Choosing moments to bound the energy of heptalene in the Hubbard model

The molecule is C₁₂H₁₀, with the SMILES C1=CC=C2C=CC=CC=C2C=C1. Its 12 carbons, numbered in that order, have one π orbital each, and the 13 bonds are 1–2–…–12, 1–12 and 4–10. The Hamiltonian is H = −t Σ hᵢⱼ + U Σ nᵢ↑nᵢ↓, where hᵢⱼ = Σσ (c†ᵢσ cⱼσ + h.c.) hops along a bond. Here t = 1 and U = 2, so energies are in units of t.

E₀ is the lowest energy of this finite lattice model with 12 π electrons. Which of nine families of constraints raise a lower bound on it most cheaply?

Bounds are rounded outwards (lower ones down, upper ones up), and in the table of candidates, shares between 1.5% and 2% are rounded down. Unless stated otherwise, gaps and percentages come from the printed numbers.

The Hückel levels are −2.278, −1.732, −1.481, −1.317, −1, 0, 0.311, 0.705, 1, 1.732, 1.891 and 2.170, so 12 free electrons close a shell below a gap of 0.311, at a total of −15.62. With the interaction, the best determinant found, which breaks spin symmetry with |n↑ − n↓| up to 0.39, gives E₀ ≤ −9.6482, and a Lanczos vector of spin 0 over 853,776 determinants gives E₀ ≤ −10.3594. Their difference, 0.7112, serves as the correlation energy.

A ground state makes the matrix ⟨A†B⟩ positive semidefinite for A, B in any list of operators, and has ⟨A†(Σnᵢ − 12)⟩ = 0, so the least ⟨H⟩ under these conditions is a lower bound. The first list has 1, cᵢσ, nᵢ, nᵢ↑nᵢ↓, cᵢ↑cᵢ↓, the spins Sᵢ and their adjoints. Averaging over spin rotations and the four permutations of the atoms that preserve H leaves 147 unknown moments, and the bound is −15.4606. No state has the optimal moments found. They make atom 4 empty, single and double with probabilities p₀ = 0.000, p₁ = 1.000 and p₂ = 0.000, for which Cauchy–Schwarz limits √(⟨h₃₄⟩² + ⟨h₄₅⟩² + ⟨h₄,₁₀⟩²) to √(8p₁)(√p₀ + √p₂) = 0.00, yet they have √(1.064² + 1.064² + 1.006²) = 1.81.

At atom 4 the equations of motion are
  [c₄↑, H] = −c₃↑ − c₅↑ − c₁₀↑ + 2n₄↓c₄↑,
  [n₄↓c₄↑, H] = 2n₄↓c₄↑ − (n₄↓c₃↑ − S⁻₄c₃↓ + c†₃↓c₄↑c₄↓) − (n₄↓c₅↑ − S⁻₄c₅↓ + c†₅↓c₄↑c₄↓) − (n₄↓c₁₀↑ − S⁻₄c₁₀↓ + c†₁₀↓c₄↑c₄↓).
They suggest some of these nine candidates, each taken together with adjoints, spin-rotated images and i ↔ j:
- Hubbard operators: nᵢ↓cᵢ↑ on the 12 atoms
- bond hops: c†ᵢσ cⱼσ′ on the 13 bonds
- spin-dressed electrons: Sᶻᵢcⱼ↑ + S⁻ᵢcⱼ↓ on the 13 bonds
- pair-dressed holes: c†ⱼ↓cᵢ↑cᵢ↓ on the 13 bonds
- electron triples: cᵢ↑cᵢ↓cⱼ↑ on the 13 bonds
- distant spin dressings: Sᶻᵢcₖ↑ + S⁻ᵢcₖ↓ on the 16 pairs i, k two bonds apart
- distant charge dressings: nᵢcₖ↑ on the 16 pairs i, k two bonds apart
- three-site density matrices: ρ ⪰ 0 on the 16 connected triples
- stationarity conditions: ⟨[H, A†B]⟩ = 0, true of any eigenstate, for A and B of the form cᵢ↑ or nᵢ↓cᵢ↑

Each round tries every candidate left. The table gives the share of the remaining gap that it closes, and in brackets the moments that it adds. Of those that close at least 2% and a third of the round's largest share, the best per added moment is kept. A row ends when its family is kept. We stop after six rounds. Figures for sets whose bounds aren't printed use unrounded values.

candidate | round 1 | round 2 | round 3 | round 4 | round 5 | round 6
Hubbard operators | 82% (55)
bond hops | 70% (197) | 0% (190) | 3% (177) | 0.4% (159) | 1% (141) | 2% (131)
spin-dressed electrons | 0% (160) | 46% (214)
pair-dressed holes | 42% (153) | 5% (211) | 1.6% (338) | 1% (482) | 3% (635)
electron triples | 0% (108) | 0% (100) | 0% (95) | 0% (95) | <0.1% (95) | 3% (69)
distant spin dressings | 0% (218) | 29% (282) | 27% (448)
distant charge dressings | 1% (217) | 8% (281) | 3% (462) | 4% (620)
three-site density matrices | 61% (312) | 9% (288) | 8% (241) | 1% (225) | 1% (201) | 7% (146)
stationarity conditions | 0% (60) | <0.1% (45) | 0.1% (45) | 0.3% (45) | 0.3% (45) | 1.5% (32)

round | added | moments | largest block | seconds for the kept set | E₀ ≥ | gap/correlation energy
1 | Hubbard operators | 202 | 8 | 0.1 | −11.2601 | 127%
2 | spin-dressed electrons | 416 | 15 | 0.3 | −10.8462 | 68%
3 | distant spin dressings | 864 | 23 | 2.0 | −10.7129 | 50%
4 | distant charge dressings | 1484 | 31 | 9.6 | −10.6987 | 48%
5 | pair-dressed holes | 2119 | 38 | 21 | −10.6892 | 46%
6 | three-site density matrices | 2265 | 38 | 21 | −10.6648 | 43%

The spin-dressed electrons work together with the Hubbard operators: they raise the bound by under 0.001 in round 1, but by 0.4139 in round 2. Once the Hubbard operators are in, the gain from bond hops falls from 3.559 to under 0.001. Leaving one family out of the final set multiplies its gap by 1.84 (Hubbard operators), 1.52 (spin-dressed electrons), 1.30 (distant spin dressings), 1.05 (distant charge dressings), 1.10 (pair-dressed holes) and 1.08 (three-site density matrices).

Here are some uncertified moments of the optima found, beside the symmetry-averaged trial state's. Spin correlations are left out where the energy needn't fix them yet.

moment | round 1 | round 2 | round 6 | trial state
⟨n₁⟩ | 1.005 | 1.018 | 1.005 | 1.057
⟨n₂⟩ | 0.996 | 0.985 | 0.993 | 0.950
⟨n₃⟩ | 1.009 | 1.021 | 1.011 | 1.058
⟨n₄⟩ | 0.985 | 0.971 | 0.987 | 0.926
⟨n₁↑n₁↓⟩ | 0.137 | 0.161 | 0.160 | 0.206
⟨n₂↑n₂↓⟩ | 0.139 | 0.148 | 0.157 | 0.157
⟨n₃↑n₃↓⟩ | 0.136 | 0.160 | 0.163 | 0.206
⟨n₄↑n₄↓⟩ | 0.145 | 0.157 | 0.171 | 0.163
⟨h₁₂⟩ | 1.165 | 1.159 | 1.161 | 1.154
⟨h₂₃⟩ | 1.217 | 1.221 | 1.198 | 1.284
⟨h₃₄⟩ | 1.049 | 1.042 | 1.076 | 0.980
⟨h₄,₁₀⟩ | 0.866 | 0.901 | 0.808 | 1.062
⟨S₁·S₂⟩ | – | −0.282 | −0.258 | −0.203
⟨S₂·S₃⟩ | – | −0.303 | −0.269 | −0.253
⟨S₃·S₄⟩ | – | −0.231 | −0.212 | −0.134
⟨S₄·S₁₀⟩ | – | −0.148 | −0.088 | −0.158

The mean occupations per one-electron orbital, each rounded on its own, are:

level | round 1 | round 2 | round 6 | trial state
−2.278 | 1.979 | 1.955 | 1.955 | 1.963
−1.732 | 1.964 | 1.942 | 1.944 | 1.949
−1.481 | 1.953 | 1.947 | 1.947 | 1.942
−1.317 | 1.943 | 1.938 | 1.938 | 1.942
−1.000 | 1.909 | 1.916 | 1.919 | 1.919
0.000 | 1.165 | 1.437 | 1.319 | 1.833
0.311 | 0.626 | 0.498 | 0.651 | 0.099
0.705 | 0.228 | 0.163 | 0.116 | 0.140
1.000 | 0.124 | 0.083 | 0.068 | 0.078
1.732 | 0.044 | 0.047 | 0.052 | 0.051
1.891 | 0.037 | 0.044 | 0.052 | 0.048
2.170 | 0.028 | 0.030 | 0.040 | 0.037

With the multipliers checked in interval arithmetic, the families kept give −10.6648 ≤ E₀ ≤ −10.3594. For other values of U, here is the bracket with the first list and Hubbard operators, and the share of it that one more family closes.

U | 1 | 4 | 8 | 16
E₀ ≤ | −12.776 | −7.126 | −4.070 | −2.119
E₀ ≥ | −13.128 | −8.555 | −5.528 | −3.094
bond hops | 0% | 0% | 0% | 0%
spin-dressed electrons | 50% | 49% | 53% | 59%
pair-dressed holes | 5% | 6% | 5% | 2%
electron triples | 0% | 0% | 0% | 0%
distant spin dressings | 39% | 25% | 19% | 10%
distant charge dressings | 15% | 4% | 1% | 0.1%
three-site density matrices | 6% | 16% | 31% | 44%
stationarity conditions | 0% | 0% | 0% | 0%